Raising a lower bound with many small moment matrices: 4 electrons in 4 orbitals of FeCl⁻

FeCl⁻. It lies along z. We keep 4 electrons in 4 localized RHF/def2-SVP orbitals, and freeze the other 40. Filled in the mean field: 1 = dxz(Fe), 2 = s(Fe). Empty: 3 = dxy(Fe), 4 = dz²(Fe).

Let a_p and b_p remove an up and a down electron from orbital p, and E_pq = a_p†a_q + b_p†b_q. Then H = Σ h_pq E_pq + ½ Σ (pq|rs) (E_pq E_rs − δ_qr E_ps) is defined by these rounded integrals, with h_pq = h_qp and (pq|rs) = (qp|rs) = (rs|pq). Any others are set to zero. That can drop small repulsion integrals, apart from their mean field, which we add to h. With that and the rounding, this H is only a model of the active space. Energies are in millihartree.
h11 = −1922, h22 = −962, h33 = −1825, h44 = −1804, h24 = 127
(11|11) = 908, (11|22) = 323, (11|33) = 826, (11|44) = 827, (22|22) = 251, (22|33) = 323, (22|44) = 318, (33|33) = 881, (33|44) = 784, (44|44) = 841
(12|12) = 5, (13|13) = 34, (14|14) = 24, (23|23) = 7, (24|24) = 12, (34|34) = 37
(11|24) = −60, (22|24) = −7, (33|24) = −58, (44|24) = −60
(23|34) = −6

E₀ is the lowest energy of this finite-basis H for 4 electrons with total spin 0. ⟨H⟩ is linear in the moments γ_pq = ⟨E_pq⟩ and Γ(pq|rs) = ⟨E_pq E_rs⟩ − δ_qr γ_ps, the spin-free one- and two-electron reduced density matrices (RDMs). As H is real, we can take the state to be real, with γ_pq = γ_qp and Γ(pq|rs) = Γ(rs|pq) = Γ(qp|sr). Minimizing ⟨H⟩ over all values of the moments that meet a chosen set of necessary conditions is a semidefinite program, and gives a lower bound (the variational 2-RDM method, or bootstrap).

Our operators are the excitations E_pq, the triplet excitations M_pq = √6 b_p†a_q, the singlet pairs S_pq = b_q a_p + b_p a_q, the triplet pairs T_pq = √6 a_q a_p, the hole pairs S† and T†, and c_p = √2 a_p and c†. The square roots only clear fractions. Averaging a state over all directions of its spin leaves γ and Γ unchanged, so we always do so, for trial states too. Then γ and Γ determine the averages of our operators' products. Normal ordering gives
⟨E_pq†E_rs⟩ = δ_pr γ_qs + Γ(qp|rs)
⟨M_pq†M_rs⟩ = 3δ_pr γ_qs − Γ(qp|rs) − 2Γ(qs|rp)
⟨S_pq†S_rs⟩ = Γ(pr|qs) + Γ(ps|qr)
⟨T_pq†T_rs⟩ = Γ(pr|qs) − Γ(ps|qr)
For holes, add 2δ_pq w_rs + 2δ_rs w_pq − δ_ps w_rq − δ_rq w_ps to each Γ(pq|rs), where w = δ − γ.

The N-representability conditions that we impose are:
- Sum rules, two for the number of electrons and one for the total spin: R = Σ γ_pp − 4, R_pq = Σ_r Γ(pq|rr) − 3γ_pq and V_pq = Σ_r Γ(pr|rq) are zero.
- Box bounds: 0 ≤ γ_pp ≤ 2, 0 ≤ Γ(pp|qq) ≤ 4, and any other γ is within ±1 and Γ within ±2.
- ⟨A†A⟩ ≥ 0 for each single operator A above.
- The square O†O has ⟨O†O⟩ ≥ 0 for every real combination O of the operators in a chosen basis, so that their moment matrix ⟨A†B⟩ is positive semidefinite. It has a block for each type of operator, and the constant 1 counts as type E. Complete blocks give the P (S, T), Q (S†, T†) and G (E, M) conditions.

This H is small enough to diagonalize, so we do that first. To make a trial state, we take the main kets of the exact lowest state, and optimize and round their amplitudes. This trial state, which we don't normalize, gives an upper bound. In its kets, pq creates the singlet pair a_p†b_q† + a_q†b_p†, and pp creates a_p†b_p†.
ψ = 100|11 22⟩ − 17|22 33⟩ − 12|22 44⟩ − |11 44⟩ + |24 33⟩
Its energy is U ≈ −3335.944, and its correlation energy, counted from its first ket, is 8.9. The orbitals hold 1.92, 2.00, 0.06 and 0.03 electrons, each rounded separately. By the gap we mean U minus the lower bound, and by a gain or loss a rise or fall of the lower bound. We also solve with complete blocks beforehand, and use that bound and E₀ to judge our progress and decide when to stop.

We start with these operators in the basis:
Complete blocks: T†
The bound is then −3841.

Small matrices are cheaper than large ones, so instead of enlarging that basis we now choose small sets of operators of one type, and require each set's own moment matrix to be positive semidefinite. Sets may overlap. A step can start a new set, extend one, or merge two, and its cost is the number of new entries below the diagonal. At each step we look for moves that would rule out the current minimizer, and shortlist them by cheap estimates that use ψ. We try each candidate by solving again, and keep the one that gains most for its cost. Those that we show or work through are picked afterwards: the best of each sort of move, and a random sample of the others. Choices are made before rounding, and ties or very near ties are broken arbitrarily. Gains, losses and computed bounds follow from the rounded gaps, so a very small gain or loss shows as zero. Moments, matrix entries, weights and other diagnostics are each rounded from unrounded values, so they can disagree in the last digits, or show as zero when small. Numbers are computed in floating point unless they are called proved. Proved bounds are rounded outwards, and the windows between them come from the printed numbers, as do percentages. By the minimizer we mean the optimal moments, taken near their analytic centre if they aren't unique.

Steps 1 and 2, showing only what we keep:
step | gap | choice | cost | gain
1 | 505 | start {M22, M24} | 1 | 236
2 | 269.1 | start {E34, E43} | 1 | 74.0

The dual solution is a certificate: it writes ⟨H⟩ as the bound plus nonnegative terms, such as weighted squares. A term's slack is its value in ψ, so the slacks add up to the gap and show where the bound, or ψ, falls short. In a tight certificate, an operator's square can therefore have a large weight only if the operator nearly annihilates ψ. A certificate's split into squares isn't unique, so squares that we quote in different places can come from different splits.

Step 3. The gap is 195.1. We try 22 candidates, and show 5.
Slack in each block or other part of the certificate, leaving out any that rounds to zero: box bounds 189, single operators 3, E 3.
Terms with most slack, taking at most one from each block: 34(2 + Γ(13|13)) has 57; 24(2 + Γ(14|14)) has 42; 12(2 − Γ(23|43)) has 24.
candidate | a violated O | ⟨O†O⟩ | in ψ | cost | gain
add E23 to {E34, E43} | E23 − E34 | −4.0 | 0.02 | 2 | 40.0
start {E23, E34} | E23 − E34 | −4.0 | 0.02 | 1 | 24.0
start {S11, S22, S33} | S33 + 0.7 S11 + 0.7 S22 | −11 | 3.0 | 3 | 77.5
start {S11, S33} | S33 + 0.6 S11 | −3.4 | 0.71 | 1 | 60.6
start {S23, S34} | S23 − S34 | −8.0 | 0.06 | 1 | 16.0
We start {S11, S33}.

Step 4. The gap is 134.5. We try 21 candidates, and show 7.
Terms with most slack: 24(2 + Γ(14|14)) has 42; 12(2 − Γ(23|43)) has 24.
The minimizer has Γ(24|24) = −2 (−0.02 in ψ; coefficient 12 in ⟨H⟩, counting every term with this moment), γ22 = 2.00, γ44 = 0.01 and Γ(24|42) = −0.01. For O = E24 + 0.6 E42,
⟨O†O⟩ = [γ44 + Γ(24|42)] + 0.36[γ22 + Γ(24|42)] + 1.2Γ(24|24) = 0.00 + 0.72 − 2.40 = −1.68, against 0.69 in ψ.
candidate | a violated O | ⟨O†O⟩ | in ψ | cost | gain
add E23 to {E34, E43} | E23 − E34 | −4.0 | 0.02 | 2 | 40.0
start {E24, E42} | E24 + 0.6 E42 | −1.7 | 0.69 | 1 | 21.6
start {M14, M41} | M14 − 0.6 M41 | −5.1 | 1.3 | 1 | 41.3
start {M23, M34} | M23 + M34 | −12 | 0.1 | 1 | 24.0
start {S11, S44} | S44 + 0.6 S11 | −3.4 | 0.88 | 1 | 41.9
start {S24, S33} | S24 − S33 | −7.8 | 0.13 | 1 | 23.7
start {S24†, S33†} | S24† − 0.6 S33† | −3.4 | 1.4 | 1 | 23.0
We start {S11, S44}.

Step 5. The gap is 92.6. We try 21 candidates, and show 4.
Slack by part: box bounds 88, E 3, S 2.
Terms with most slack: 12(2 − Γ(23|43)) has 24; 12(2 + Γ(24|24)) has 24; 8.0(2 − Γ(23|34)) has 16.
candidate | a violated O | ⟨O†O⟩ | in ψ | cost | gain
add E23 to {E34, E43} | E23 − E34 | −3.9 | 0.02 | 2 | 39.9
start {M23, M34} | M23 + M34 | −12 | 0.1 | 1 | 23.9
start {M24, M42} | M24 − 0.6 M42 | −5.1 | 2.1 | 1 | 20.3
start {S22†, S44†} | S22† + 0.6 S44† | −3.4 | 1.4 | 1 | 23.7
We start {M23, M34}.

Step 6. The gap is 68.7. We try 21 candidates, and show 7.
Slack by part: box bounds 64, E 3, S 2.
The minimizer has Γ(23|23) = −2 (0.00 in ψ; coefficient 7 in ⟨H⟩), γ22 = 1.99, γ33 = 0.11, Γ(22|33) = 0.20 and Γ(23|32) = −0.10. For O = M23 − 0.6 M32,
⟨O†O⟩ = [3γ33 − 2Γ(22|33) − Γ(23|32)] + 0.36[3γ22 − 2Γ(22|33) − Γ(23|32)] + 3.6Γ(23|23) = 0.03 + 2.04 − 7.20 = −5.13, against 2.1 in ψ.
candidate | a violated O | ⟨O†O⟩ | in ψ | cost | gain
add S22 to {S11, S44} | S44 + 0.6 S22 | −3.2 | 1.4 | 2 | 28.5
start {M12, M21} | M12 − M21 | −11 | 0.3 | 1 | 10.0
start {M23, M32} | M23 − 0.6 M32 | −5.1 | 2.1 | 1 | 13.0
start {M24, M33} | M24 + M33 | −12 | <0.1 | 1 | 15.7
start {M24, M44} | M24 − M44 | −7.1 | <0.01 | 1 | 0.0
start {S11†, S22†} | S11† + S22† | −7.6 | 0.18 | 1 | 10.0
start {S22†, S44†} | S22† + 0.6 S44† | −3.4 | 1.4 | 1 | 23.6
We start {S22†, S44†}.

Step 7. The gap is 45.1. We try 20 candidates, and show 7.
Slack by part: box bounds 40.0, E 3.0, S 1.9, S† 0.2.
Terms with most slack: 8.0(2 − Γ(23|34)) has 16; 7.0(2 + Γ(23|23)) has 14; 5.0(2 + Γ(12|12)) has 10.
candidate | a violated O | ⟨O†O⟩ | in ψ | cost | gain
add M32 to {M23, M34} | M23 − 0.6 M32 | −5.1 | 2.1 | 2 | 23.4
start {E23, E32} | E23 + 0.6 E32 | −1.7 | 0.70 | 1 | 11.4
start {E23, E32, E43} | E23 − 0.8 E43 + 0.5 E32 | −4.7 | 0.51 | 3 | 27.4
start {M24, M33} | M24 + M33 | −12 | <0.1 | 1 | 15.8
start {M33, M42} | M33 + 0.6 M42 | −5.1 | 2.1 | 1 | 14.2
start {S11†, S22†} | S11† + S22† | −7.6 | 0.18 | 1 | 9.9
start {S22†, S33†} | S22† + 0.6 S33† | −3.4 | 1.4 | 1 | 13.5
We start {M24, M33}.

Step 8. The gap is 29.33. We try 18 candidates, and show 8.
Slack by part: box bounds 24.0, E 3.0, S 2.0, S† 0.2, T† 0.1.
Terms with most slack: 7.0(2 + Γ(23|23)) has 14; 5.0(2 + Γ(12|12)) has 10.
The off-diagonal moments that lower the minimizer's energy most, relative to ψ, are Γ(23|23) = −2 (0.00 in ψ; coefficient 7 in ⟨H⟩), Γ(12|12) = −2 (0.00 in ψ; coefficient 5 in ⟨H⟩) and γ24 = −0.034 (−0.003 in ψ; coefficient 254 in ⟨H⟩).
The minimizer has Γ(23|23) = −2 (0.00 in ψ; coefficient 7 in ⟨H⟩), γ22 = 1.98, γ33 = 0.11, Γ(22|22) = 1.97 and Γ(33|33) = 0.11. For O = S22† + 0.6 S33†,
⟨O†O⟩ = [4 − 4γ22 + 2Γ(22|22)] + 0.36[4 − 4γ33 + 2Γ(33|33)] + 2.4Γ(23|23) = 0.02 + 1.36 − 4.80 = −3.42, against 1.4 in ψ.
candidate | a violated O | ⟨O†O⟩ | in ψ | cost | gain
merge {S11, S33} and {S11, S44} | S33 + S44 + 0.4 S11 | −0.73 | 0.048 | 1 | 4.97
add S22 to {S11, S33} | S33 + 0.6 S22 | −3.2 | 1.6 | 2 | 17.46
add S22 to {S11, S44} | S11 + S44 + 0.9 S22 | −2.1 | 6.1 | 2 | 6.05
add S33† to {S22†, S44†} | S22† + 0.6 S33† | −3.4 | 1.4 | 2 | 13.90
start {E23, E32} | E23 + 0.6 E32 | −1.7 | 0.70 | 1 | 11.08
start {M12, M21} | M12 − M21 | −11 | 0.3 | 1 | 9.99
start {M23, M32} | M23 − 0.6 M32 | −5.2 | 2.1 | 1 | 12.96
start {S22†, S33†} | S22† + 0.6 S33† | −3.4 | 1.4 | 1 | 13.50
We start {S22†, S33†}.

Step 9. The gap is 15.83. We try 18 candidates, and show 6.
Terms with most slack: 5.0(2 + Γ(12|12)) has 10.0; the square of E34 + 0.89 E43 with weight 21 has 2.9.
Off the diagonal, the energy is lowered most by Γ(12|12) = −2 (0.00 in ψ; coefficient 5 in ⟨H⟩), γ24 = −0.035 (−0.003 in ψ; coefficient 254 in ⟨H⟩) and Γ(34|34) = −0.08 (0.04 in ψ; coefficient 37 in ⟨H⟩).
candidate | a violated O | ⟨O†O⟩ | in ψ | cost | gain
merge {S11, S33} and {S11, S44} | S33 + S44 + 0.4 S11 | −0.72 | 0.048 | 1 | 4.98
merge {S22†, S44†} and {S22†, S33†} | S22† + 0.05 S33† + 0.05 S44† | −0.0084 | 0.017 | 1 | 0.40
add M43 to {M23, M34} | M23 + 0.7 M34 − 0.6 M43 | −0.15 | 0.18 | 2 | 0.49
add S11† to {S22†, S33†} | S11† + S22† | −7.6 | 0.18 | 2 | 10.09
start {M12, M21} | M12 − M21 | −11 | 0.3 | 1 | 9.99
start {S22†, S24†} | S24† + 0.9 S22† | −0.040 | 0.0007 | 1 | 0.12
We start {M12, M21}.

Step 10. The gap is 5.84. We try 20 candidates, and show 8.
Terms with most slack: the square of E34 + 0.89 E43 with weight 21 has 2.9; the square of S44 + 0.23 S11 with weight 26 has 1.2.
candidate | a violated O | ⟨O†O⟩ | in ψ | cost | gain
merge {M22, M24} and {M24, M33} | M33 + 0.6 M22 | −0.017 | 0.0002 | 1 | 0.01
merge {S11, S33} and {S11, S44} | S33 + S44 + 0.4 S11 | −0.73 | 0.048 | 1 | 4.99
add S44 to {S11, S33} | S33 + S44 + 0.4 S11 | −0.73 | 0.048 | 2 | 4.99
add S22 to {S11, S44} | S44 + 0.23 S11 + 0.04 S22 | −0.0076 | 0.050 | 2 | 0.16
start {E24, E33} | E24 + 0.3 E33 | −0.0072 | 0.0067 | 1 | 0.05
start {M14, M41} | M14 − 0.2 M41 | −0.019 | 0.037 | 1 | 0.01
start {M33, M44} | M44 − 0.8 M33 | −0.025 | 0.0006 | 1 | 0.01
start {S22†, S24†} | S24† + 0.9 S22† | −0.040 | 0.0007 | 1 | 0.12
We merge {S11, S33} and {S11, S44}.

Step 11. The gap is 0.854. We try 20 candidates, and show 6.
candidate | a violated O | ⟨O†O⟩ | in ψ | cost | gain
merge {S22†, S44†} and {S22†, S33†} | S22† + 0.04 S33† + 0.04 S44† | −0.0068 | 0.010 | 1 | 0.366
add S33† to {S22†, S44†} | S22† + 0.04 S33† + 0.04 S44† | −0.0068 | 0.010 | 2 | 0.366
add S24† to {S22†, S33†} | S24† + 0.7 S22† | −0.010 | 0.0006 | 2 | 0.125
start {E13, E31} | E13 + 0.17 E31 | −0.0053 | 0.00039 | 1 | 0.027
start {E24, E33} | E24 + 0.2 E33 | −0.0034 | 0.0024 | 1 | 0.027
start {S22†, S24†} | S24† + 0.7 S22† | −0.010 | 0.0006 | 1 | 0.070
We merge {S22†, S44†} and {S22†, S33†}.

Step 12. The gap is 0.488. We try 21 candidates, and show 6.
Terms with most slack: the square of S22† + 0.03 S44† + … with weight 107 has 0.26; the square of T12† − 0.22 T14† with weight 15 has 0.07.
The minimizer has Γ(23|34) = 0.015 (0.003 in ψ; coefficient −12 in ⟨H⟩). For A = M33, B = M24 and C = M42,
⟨A†A⟩ = 3γ33 − 3Γ(33|33) = 0.0075
⟨A†B⟩ = −2Γ(23|34) − Γ(24|33) = −0.0101, ⟨B†B⟩ = 3γ44 − 2Γ(22|44) − Γ(24|42) = 0.0136
⟨A†C⟩ = −2Γ(23|34) − Γ(24|33) = −0.010, ⟨B†C⟩ = −3Γ(24|24) = 0.17, ⟨C†C⟩ = 3γ22 − 2Γ(22|44) − Γ(24|42) = 5.90
So O = A + 0.9B − 0.02C has ⟨O†O⟩ = −0.0030, against 0.00076 in ψ.
candidate | a violated O | ⟨O†O⟩ | in ψ | cost | gain
merge {M22, M24} and {M24, M33} | M24 + 0.7 M33 − 0.6 M22 | −0.0018 | 0.00078 | 1 | 0.006
add M42 to {M24, M33} | M33 + 0.9 M24 − 0.02 M42 | −0.0030 | 0.00076 | 2 | 0.005
add S11† to {S22†, S33†, S44†} | S11† + 0.9 S22† + 0.2 S33† + 0.1 S44† | −0.048 | 0.014 | 3 | 0.168
start {E13, E31} | E13 + 0.17 E31 | −0.0031 | 0.00039 | 1 | 0.011
start {M33, M44} | M44 + 0.5 M33 | −0.0037 | 0.00057 | 1 | 0.015
start {S22†, S24†} | S24† + 0.8 S22† | −0.011 | 0.0006 | 1 | 0.047
We add S11† to {S22†, S33†, S44†}.

We stop here, because the gap meets our target of 0.370. We did try 23 more candidates, which would have gained up to 0.053, but we leave them out. We end with 7 sets and 14 entries, for which the bound is −3336.264 and the gap is 0.320:
set | loss if removed
E34, E43 | 0.425
M22, M24 | 237.1
M23, M34 | 23.93
M24, M33 | 15.91
M12, M21 | 0.098
S11, S33, S44 | 13.63
S11†, S22†, S33†, S44† | 37.7
Merging all the sets of each type would take 31 entries and leave a gap of 0.318.

Completing every block, which gives all of P, Q and G, would leave a gap of 0.095. Adding the T1 and T2 conditions as well, ⟨O†O + OO†⟩ ≥ 0 for every cubic O, would leave 0.075.

For a proof in whole numbers, we take the conditions that we chose, and leave out operators or split blocks wherever that loses little. We then search for whole numbers near their sum-of-squares certificate for 400⟨H⟩, by lattice reduction and simulated annealing, having found nothing good enough for 40⟨H⟩ or 100⟨H⟩. Each Gram matrix Z below is given by its lower triangle. It is positive semidefinite, since in Gaussian elimination every pivot is positive, and so Σ Z_AB ⟨A†B⟩ ≥ 0.

E34: 14277
E43: −9800 6729
Pivots: 14277, 2.1

M24: 7209
M22: −7067 6935
Pivots: 7209, 7.2

M23: 3110
M34: 800 209
Pivots: 3110, 3.2

M33: 621
M24: 533 470
Pivots: 621, 13

M21: 12063
M12: 1220 124
Pivots: 12063, 0.61

S33: 12752
S44: 8573 6308
S11: 3306 2292 866
Pivots: 12752, 544, 0.06

S22†: 41096
S11†: 2330 460
S44†: 1200 108 40
S33†: 700 94 27 21
Pivots: 41096, 328, 0.09, 0.04

T12†: 6285
T14†: −1333 283
Pivots: 6285, 0.28

Single squares, with |O|² = O†O: 1318|S14|² + 6244|S13|² + 5360|S24†|²
Sum rules: −279478 R + 167989 R11 − 20700 R22 − 45334 R24 + 156120 R33 + 157898 R44 + 10959 V11 + 9513 V22 − 2668 V24 − 3603 V33 − 2394 V44
Subtract the averages of all these from 400⟨H⟩. For example, these coefficients of 400⟨H⟩ split as follows:
γ24: 101600 = −42402 (M) + 7998 (T†) + 136002 (sum rules) + 2 (remainder)
Γ(12|21): 2000 = −12187 (M) − 6285 (T†) + 20472 (sum rules)
Γ(13|13): 13600 = 13224 (S) + 376 (S†)
Γ(14|14): 9600 = 9168 (S) + 432 (S†)
Γ(22|24): −5600 = 42402 (M) − 48002 (sum rules)
Γ(23|32): 2800 = −3110 (M) + 5910 (sum rules)
Γ(24|24): 4800 = 4800 (S†)
Γ(24|33): −46400 = −1066 (M) − 45334 (sum rules)
Γ(24|42): 4800 = −7679 (M) + 5360 (single squares) + 7119 (sum rules)
Γ(34|34): 14800 = −19600 (E) + 34292 (S) + 108 (S†)
The remainder is −1334508 + 2γ24 + 47Γ(11|33) + 3312Γ(11|44) + 2Γ(12|41) + 2Γ(24|44), which by the box bounds is at least −1334518.
So E₀ ≥ −1334518/400. The computed bound was −3336.264, so this shorter proof gives up 0.031.

With the trial state, we have proved −3336.295 ≤ E₀ ≤ −3335.943, a window of 0.352, or 4.0% of ψ's correlation energy. Our earlier diagonalization gave E₀ ≈ −3336.019, so the lower bound is off by 0.276 and the upper by 0.076.